Bottom of the lowest band, from local energies, in a body-centred orthorhombic lattice with space group Ibca

A particle in the infinite continuum has H = −∇² + V, where

V = −4 C₁ − 4 C₂
C₁ = sin 2x cos y sin z
C₂ = cos x sin y sin 2z

The coordinates are the phases bᵢ·r of the conventional cell's reciprocal basis, so ∇² = ∂x² + 1.5∂y² + 2∂z², with energies in units of ħ²b₁²/2m. Reciprocal vectors G = (h, j, l) have integer entries with h + j + l even, and |G|² = h² + 1.5j² + 2l². Bound the least energy E₀, which is measured from V's mean.

Bounds and percentage ranges are rounded outwards (lower limits down, upper ones up). Percentages come from the printed numbers.

Term by term V ≥ −(4×1 + 4×1) = −8, and subdividing the cell proves V ≥ v = −4.36. To improve on E₀ ≥ −4.36, write H = (∇ + ∇S)†·(∇ + ∇S) + ε, with S real and periodic. Here ε = V + ∇²S − |∇S|² is the local energy of exp(−S). The first term is nonnegative and annihilates exp(−S), so min ε ≤ E₀ ≤ max ε (Barta).

Build S from C₁ and C₂. Each symmetrized wave C below has −∇²C = tC, so its coefficient in ∇Cᵢ·∇Cⱼ is that in CᵢCⱼ times (tᵢ + tⱼ − t)/2.

wave | t | size at most
C₁ | 7.5 | 1
C₂ | 10.5 | 1
C₃ = cos 2x | 4 | 1
C₄ = cos 2y | 6 | 1
C₅ = cos 2z | 8 | 1
C₆ = sin x sin 2y cos z | 9 | 1
C₇ = cos 2x cos 2y | 10 | 1
C₈ = cos 2y cos 2z | 14 | 1
C₉ = cos 4x | 16 | 1
C₁₀ = sin 3x sin 2y cos z | 17 | 1
C₁₁ = cos 4x cos 2y | 22 | 1
C₁₂ = cos 4x cos 2z | 24 | 1
C₁₃ = sin x sin 2y cos 3z | 25 | 1
C₁₄ = cos 4x cos 2y cos 2z | 30 | 1
C₁₅ = cos 4z | 32 | 1
C₁₆ = sin 3x sin 2y cos 3z | 33 | 1
C₁₇ = cos 2x cos 4z | 36 | 1
C₁₈ = cos 2y cos 4z | 38 | 1
C₁₉ = cos 2x cos 2y cos 4z | 42 | 1

C₁² = 1/8 + (1/8) C₄ − (1/8) C₅ − (1/8) C₈ − (1/8) C₉ − (1/8) C₁₁ + (1/8) C₁₂ + (1/8) C₁₄, so |∇C₁|² = 15/16 + (9/16) C₄ − (7/16) C₅ − (1/16) C₈ + (1/16) C₉ + (7/16) C₁₁ − (9/16) C₁₂ − (15/16) C₁₄
C₁C₂ = (1/8) C₆ + (1/8) C₁₀ − (1/8) C₁₃ − (1/8) C₁₆, so ∇C₁·∇C₂ = (9/16) C₆ + (1/16) C₁₀ + (7/16) C₁₃ + (15/16) C₁₆
C₂² = 1/8 + (1/8) C₃ − (1/8) C₄ − (1/8) C₇ − (1/8) C₁₅ − (1/8) C₁₇ + (1/8) C₁₈ + (1/8) C₁₉, so |∇C₂|² = 21/16 + (17/16) C₃ − (15/16) C₄ − (11/16) C₇ + (11/16) C₁₅ + (15/16) C₁₇ − (17/16) C₁₈ − (21/16) C₁₉

For S = s₁C₁ + s₂C₂, ε has mean −0.9375 s₁² − 1.3125 s₂², and its terms include C₁ times −4 − 7.5 s₁ and C₂ times −4 − 10.5 s₂.

The coefficients −8/15 and −8/21 would make ∇²S cancel V. Tuned for a term-by-term estimate, S = −0.53 C₁ − 0.38 C₂ gives
ε = −0.45286875 − 0.025 C₁ − 0.01 C₂ − 0.153425 C₃ − 0.02263125 C₄ + 0.12289375 C₅ − 0.226575 C₆ + 0.099275 C₇ + 0.01755625 C₈ − 0.01755625 C₉ − 0.025175 C₁₀ − 0.12289375 C₁₁ + 0.15800625 C₁₂ − 0.176225 C₁₃ + 0.26334375 C₁₄ − 0.099275 C₁₅ − 0.377625 C₁₆ − 0.135375 C₁₇ + 0.153425 C₁₈ + 0.189525 C₁₉.
The waves add up to at most 2.3958 in size, so E₀ ≥ −2.849.

Tuned for the true minimum, S = −0.42 C₁ − 0.32 C₂ gives
ε = −0.299775 − 0.85 C₁ − 0.64 C₂ − 0.1088 C₃ − 0.003225 C₄ + 0.077175 C₅ − 0.1512 C₆ + 0.0704 C₇ + 0.011025 C₈ − 0.011025 C₉ − 0.0168 C₁₀ − 0.077175 C₁₁ + 0.099225 C₁₂ − 0.1176 C₁₃ + 0.165375 C₁₄ − 0.0704 C₁₅ − 0.252 C₁₆ − 0.096 C₁₇ + 0.1088 C₁₈ + 0.1344 C₁₉.
Subdivision proves −1.045 ≤ ε ≤ 0.86 everywhere.

Since min ε is concave in S, it can be maximized numerically, and then proved by subdivision. The listed waves join S in order of their terms' sizes in the last ε above. The shortfall is measured from the upper end of −0.4550 ≤ E₀ ≤ −0.4549, which Ritz's method and a Schur complement give in 499 fully symmetric functions (the ground state is positive, so it has that symmetry).

waves in S | rounded coefficients of C₁, C₂ | E₀ ≥ | relative shortfall | time
C₁ and C₂ | −0.42, −0.32 | −1.044 | 130% | 0.3 s
+ C₁₄, C₁₆ | −0.47, −0.32 | −0.987 | 117% | 0.7 s
+ C₆, C₁₃, C₁₉ | −0.45, −0.32 | −0.957 | 110% | 3.0 s
+ C₃, C₅, C₁₂, C₁₇, C₁₈ | −0.50, −0.37 | −0.647 | 42% | 0.6 s
+ C₄, C₇, C₈, C₉, C₁₀, C₁₁, C₁₅ | −0.52, −0.37 | −0.549 | 21% | 0.7 s
+ 19 more from the previous row's ε | −0.53, −0.37 | −0.483 | 6.2% | 1.4 s

Add one wave to C₁ and C₂ and optimize again, for six of the 17 others. C₃ with a rounded coefficient of −0.016 gives E₀ ≥ −1.021 (removing 3.9% of the shortfall), C₆ with −0.018 gives −0.987 (9.7%), C₁₃ with −0.0068 gives −0.987 (9.7%) and C₁₆ with −0.0027 gives −0.989 (9.3%). C₁₄ and C₁₉ each remove little or nothing.

Second-order perturbation theory gives −4²×(1/8)/7.5 − 4²×(1/8)/10.5 ≈ −0.45714, which is provably too low, by 0.47% to 0.50% of |E₀|.